Exactly solvable pieces for the SU(3) Heisenberg model on a five-coordinated tetragonal net, J = (1, 1, 3/4)

SU(3) spins, each with three colours, sit on an infinite five-coordinated tetragonal net. Its 3D cell has eight sites (A1 to A8), and A8(0,0,−1) is A8 shifted by (0,0,−1) cells. Each cell's 20 bonds form three symmetry classes:
class 1, J₁ = 1: A1–A2, A3–A4, A5–A6, A7–A8 (making dimers)
class 2, J₂ = 1: A1–A8, A1–A8(0,0,−1), A2–A7, A2–A7(0,0,−1), A3–A6, A3–A6(0,0,1), A4–A5, A4–A5(0,0,1) (making chains)
class 3, J₃ = 3/4: A1–A3, A1–A3(0,0,−1), A2–A4(−1,1,0), A2–A4(−1,1,−1), A5–A8(1,0,0), A5–A8(1,0,−1), A6–A7(0,−1,0), A6–A7(0,−1,−1) (making chains)
H = Σ J Pᵢⱼ counts each bond once, and Pᵢⱼ swaps two sites' colours. Bound the ground-state energy per site, e.

Decimal bounds are rounded outwards (lower ones down, upper ones up). Gaps and percentages come from the printed numbers.

Let pₖ be the mean of ⟨P⟩ over class k. The classes have 1/2, 1 and 1 bonds per site, so e = (1/2)p₁ + p₂ + (3/4)p₃. An operator inequality on a small piece, averaged over its symmetry copies, constrains p₁, p₂ and p₃ in any state. Minimizing e under such constraints gives a lower bound. A piece's sites are numbered as listed. The sum C of all swaps within a set equals Σ (column − row) over the boxes of its Young diagram, which has at most three rows, and subsets' diagrams combine by the Littlewood–Richardson rule. Diagrams are given by row lengths, in the order of the C terms.

Single bonds allow −1 ≤ p₁, p₂, p₃ ≤ 1, so e ≥ −9/4, with the optimum p = (−1, −1, −1).

Stars.
(a) On the four-arm star {A1, A2, A3, A8, A8(0,0,−1)}, P₁₂+P₁₃+P₁₄+P₁₅ = C(1…5) − C(2…5) has minimum −2, at [2,2,1] [2,2] (C = −2, 0) and [3,1,1] [3,1] (C = 0, 2), and next −1, at [4,1] [4] (C = 5, 6). Its bonds 1–2 (class 1), 1–4, 1–5 (class 2) and 1–3 (class 3) give p₁ + 2p₂ + p₃ ≥ −2, which the last optimum's −4 violates.
(b) On the five-arm star {A1, A2, A3, A8, A3(0,0,−1), A8(0,0,−1)}, P₁₂+P₁₃+P₁₄+P₁₅+P₁₆ = C(1…6) − C(2…6) has minimum −2, at [3,2,1] [3,2] (C = 0, 2) and [4,1,1] [4,1] (C = 3, 5), and next −1, for example at [2³] [2,2,1] (C = −3, −2). Its bonds 1–2 (class 1), 1–4, 1–6 (class 2) and 1–3, 1–5 (class 3) give p₁ + 2p₂ + 2p₃ ≥ −2, which the last optimum's −5 violates.
By (a) and (b), e = (1/4)(p₁ + 2p₂ + p₃) + (1/4)(p₁ + 2p₂ + 2p₃) ≥ −1/2 − 1/2 = −1, now at p = (−1, −1/2, 0).

Complete multipartite pieces.
(c) On the square {A1, A6, A3, A3(0,0,−1)} (opposite corners first), P₁₃+P₁₄+P₂₃+P₂₄ = C(1…4) − C(3,4) − C(1,2) has minimum −2, at [2,1,1] [2] [1,1] (C = −2, 1, −1) and [2,2] [2] [2] (C = 0, 1, 1), up to swapping like groups of sites, and next 0, for example at [2,1,1] [1,1] [1,1] (C = −2, −1, −1). Its bonds 2–3, 2–4 (class 2) and 1–3, 1–4 (class 3) give 2p₂ + 2p₃ ≥ −2, which the last optimum's −1 satisfies.
They gain nothing, as p = (0, −1, 0) has the same energy and satisfies the earlier ones and both inequalities kept for these pieces. The other is 2p₁ + 2p₂ ≥ −2, from equal weights on the square {A1, A7, A2, A8} (opposite corners first).

Trial states give upper bounds.
A group of n sites, antisymmetrized in n colours, has P = −1 inside. Between groups of n and m sites with s colours in common, ⟨P⟩ = s/(nm).
Colour {A1, A8(0,0,−1)} with 1,2, {A2, A7(0,0,−1)} with 1,2, {A3, A4} with 1,3, {A5, A6} with 2,3, {A7, A8} with 1,3, {A1(0,0,1), A2(0,0,1)} with 2,3, {A3(0,0,1), A4(0,0,1)} with 1,3 and {A5(0,0,1), A6(0,0,1)} with 2,3, and repeat by (1,0,0), (0,1,0) and (0,0,2). Then p₁ = (6 × (−1) + 2 × 1/2)/8 = −5/8, p₂ = (2 × (−1) + 14 × 1/4)/16 = 3/32 and p₃ = 1/4, so e ≤ −1/32 = −0.03125.
Colour {A1, A7(0,0,−1), A8(0,0,−1)} with 1,2,3, {A2, A7, A8} with 1,2,3, {A3, A6, A6(0,0,1)} with 1,2,3, {A4, A5, A5(0,0,1)} with 1,2,3, {A1(0,0,1), A2(0,0,1)} with 1,3 and {A3(0,0,1), A4(0,0,1)} with 1,2, and repeat by (1,0,1), (0,1,1) and (0,0,2). Then p₁ = (4 × (−1) + 4 × 1/3)/8 = −1/3, p₂ = (6 × (−1) + 10 × 1/3)/16 = −1/6 and p₃ = (2 × 1/4 + 14 × 1/3)/16 = 31/96, so e ≤ −35/384 < −0.0911.
Random colours have e = 3/4, and the second state gains 323/384 on that.

Each row keeps the pieces above it, except in the last column. Gaps run from the exact fractions above to the −35/384 of the second state, relative to that gain.
pieces added | inequalities kept for these pieces (the strongest for each left side) | e ≥ | gap | e ≥ from these and single bonds
single bonds | 6 | −2.2500 | 257% | −2.2500
stars | 13 | −1.0000 | 108% | −1.0000
complete multipartite pieces | 2 | −1.0000 | 108% | −1.2500
The last column also rests on:
  for complete multipartite pieces, e = (1/4)p₁ + (3/8)(2p₂ + 2p₃) + (1/8)(2p₁ + 2p₂) ≥ −1/4 − 3/4 − 1/4 = −5/4
Of the inequalities kept in all rows together, eleven aren't printed above, as no bound in the table needs them.

So −1.0000 ≤ e ≤ −0.0911. The second state leaves slack 53/32 in (a) and 95/48 in (b). Multiplied by 1/4 and 1/4, that is 46% and 54% of the gap of 349/384.

Varying J₂ alone also uses:
  p₁ + 2p₃ ≥ −2, from equal weights on the three-arm star {A1, A2, A3, A3(0,0,−1)}
  2p₁ + 2p₂ ≥ −2, as above
The bound is then a broken line:
J₂ | optimal p | e ≥
0 to 7/8 | (−1, 0, −1/2) | −7/8
7/8 to 2 | (0, −1, 0) | −J₂